Free energy of a mixed-spin Heisenberg cluster on a 3×3 torus

Quantum spins a, c, e, g, i of size 1/2 and b, d, f, h of size 1 have H = ΣJ S·S′ = a·b + a·d + b·c + b·e + c·f + d·e + d·g + e·f + e·h + f·i + g·h + h·i − (a·c + a·g + b·h + c·i + d·f + g·i). With ħ and Boltzmann's constant 1, bound F = −T ln Z at T = 2.

Bounds are rounded outwards (lower ones down, upper ones up), and the gaps between them come from the printed numbers.

There are 2⁵ × 3⁴ = 2592 states. With X = S(S + 1) = 3/4 and 2, the means mₙ of Hⁿ over them are m₁ = 0, m₂ = ΣJ²XX′/3 = (12×(3/4)×2 + 4×(3/4)² + 2×2²)/3 = 113/12 and, with six triangles, abc, adg, beh, cfi, def and ghi, m₃ = (2/3)ΣΠ(JX) − ΣJ³XX′/6 = (2/3)(−4×9/8 − 2×3) − (31/4)/6 = −199/24. Exact integer traces give the next ones as 758/3, −55115/72, 34924/3, −1077629/16.

Adding angular momenta, a·(b + d) ≥ −3/2, −c·(a + i) ≥ −1/2, −g·(a + i) ≥ −1/2, c·(b + f) ≥ −3/2, e·(b + d + f + h) ≥ −5/2, −b·h ≥ −1, −d·f ≥ −1, g·(d + h) ≥ −3/2 and i·(f + h) ≥ −3/2, so H ≥ −23/2. Likewise b·(a + c + e) ≤ 3/2, −c·(a + i) ≤ 1, d·(a + e + g) ≤ 3/2, −g·(a + i) ≤ 1, −b·h ≤ 2, f·(c + e + i) ≤ 3/2, −d·f ≤ 2 and h·(e + g + i) ≤ 3/2, so H ≤ 12.

Z/2592 is the mean over the spectrum of φ(x) = exp(−(1/2)x), whose derivatives alternate in sign. A Gauss, Radau or Lobatto rule replaces the spectrum by a few weighted nodes with the same first K moments. It fixes none, one or both of those two ends as nodes, and the others are the roots of an orthogonal polynomial. By Hermite's remainder it overestimates Z if it has a node at −23/2, and otherwise underestimates it.
K = 2: Radau gives (113/1700) φ(−23/2) + 0.9335 φ(113/138) ≈ 20.88 + 0.62, so F ≥ −21.857.
   Radau gives 0.9386 φ(−113/144) + (113/1841) φ(12) ≈ 1.3896 + 0.0002, so F ≤ −16.378.
K = 3: Lobatto gives 0.03899 φ(−23/2) + 0.9315 φ(156/1543) + 0.02952 φ(12) ≈ 12.25 + 0.89 + 7×10⁻⁵, so F ≥ −20.872.
   Gauss, from the roots of 1356x² + 1194x − 12769, gives 0.4290 φ(−3.540) + 0.5710 φ(2.660) ≈ 2.519 + 0.151, so F ≤ −17.684.
K = 4: Radau, from the roots of 611324x² − 499638x − 4906737, gives 0.010404 φ(−23/2) + 0.5445 φ(−2.454) + 0.4451 φ(3.271) ≈ 3.269 + 1.857 + 0.087, so F ≥ −19.023.
   Radau, from the roots of 787292x² + 1776290x − 6563769, gives 0.328775 φ(−4.22806) + 0.66459 φ(1.9719) + 0.006634 φ(12) ≈ 2.72277 + 0.24795 + 0.00002, so F ≤ −17.897.
K = 5: Lobatto, from the roots of x² + 0.3436x − 8.144, gives 0.007200 φ(−23/2) + 0.4568 φ(−3.031) + 0.5331 φ(2.687) + 0.002913 φ(12) ≈ 2.262 + 2.079 + 0.139 + 7×10⁻⁶, so F ≥ −18.720.
   Gauss, from the roots of x³ + 2.96713x² − 24.2192x − 19.6488, gives 0.109008 φ(−6.31129) + 0.61042 φ(−0.75879) + 0.2806 φ(4.103) ≈ 2.5582 + 0.8921 + 0.0361, so F ≤ −18.218.
K = 6: Radau, from the roots of x³ + 0.14359x² − 21.912x + 3.0141, gives 0.0031482 φ(−23/2) + 0.20380 φ(−4.820) + 0.58645 φ(0.1378) + 0.20660 φ(4.538) ≈ 0.989 + 2.269 + 0.547 + 0.021, so F ≥ −18.405.
   Radau, from the roots of x³ + 4.68103x² − 20.3523x − 33.9378, gives 0.075594 φ(−6.9146) + 0.56639 φ(−1.3642) + 0.3571 φ(3.598) + 0.0008711 φ(12) ≈ 2.3987 + 1.1203 + 0.0591 + 2×10⁻⁶, so F ≤ −18.270.

Twenty traces took 4 s. Gaps are relative to −T ln 2592 − F, which is 2.62 at the last row's midpoint, and some odd K are skipped.
K | F ≥ | F ≤ | gap
6 | −18.405 | −18.270 | 5.2%
7 | −18.371 | −18.326 | 1.7%
8 | −18.344 | −18.333 | 0.42%
9 | −18.3413 | −18.3386 | 0.10%
10 | −18.33964 | −18.33913 | 0.019%
12 | −18.339440 | −18.339423 | 0.00065%
14 | −18.33943330 | −18.33943293 | 1.4×10⁻⁵%
For the lower bound at K = 6, the bond-by-bond floor −15 gives −18.535, and the floor −10.90 from a certified diagonalization gives −18.388.

The susceptibility has χT = tr M²e^(−H/T)/Z, with M = ΣSᶻ. The same rules bound that trace, on the spectrum weighted by M², and it is divided by the opposite bound on Z. The mean of M² over all states is ΣX/3 = 47/12, that of M²H is (2/9)ΣJXX′ = 31/18, and higher powers of H give 519/16, 361/96, 77467/108, −3152411/2592. With K = 12:
T | F ≥ | F ≤ | χT ≥ | χT ≤
8 | −63.491 | −63.490 | 3.670 | 3.671
4 | −32.696 | −32.695 | 3.382 | 3.383
2 | −18.340 | −18.339 | 2.766 | 2.767
1 | −12.999 | −12.990 | 1.83 | 1.87
1/2 | −11.76 | −11.55 | 0.84 | 2.15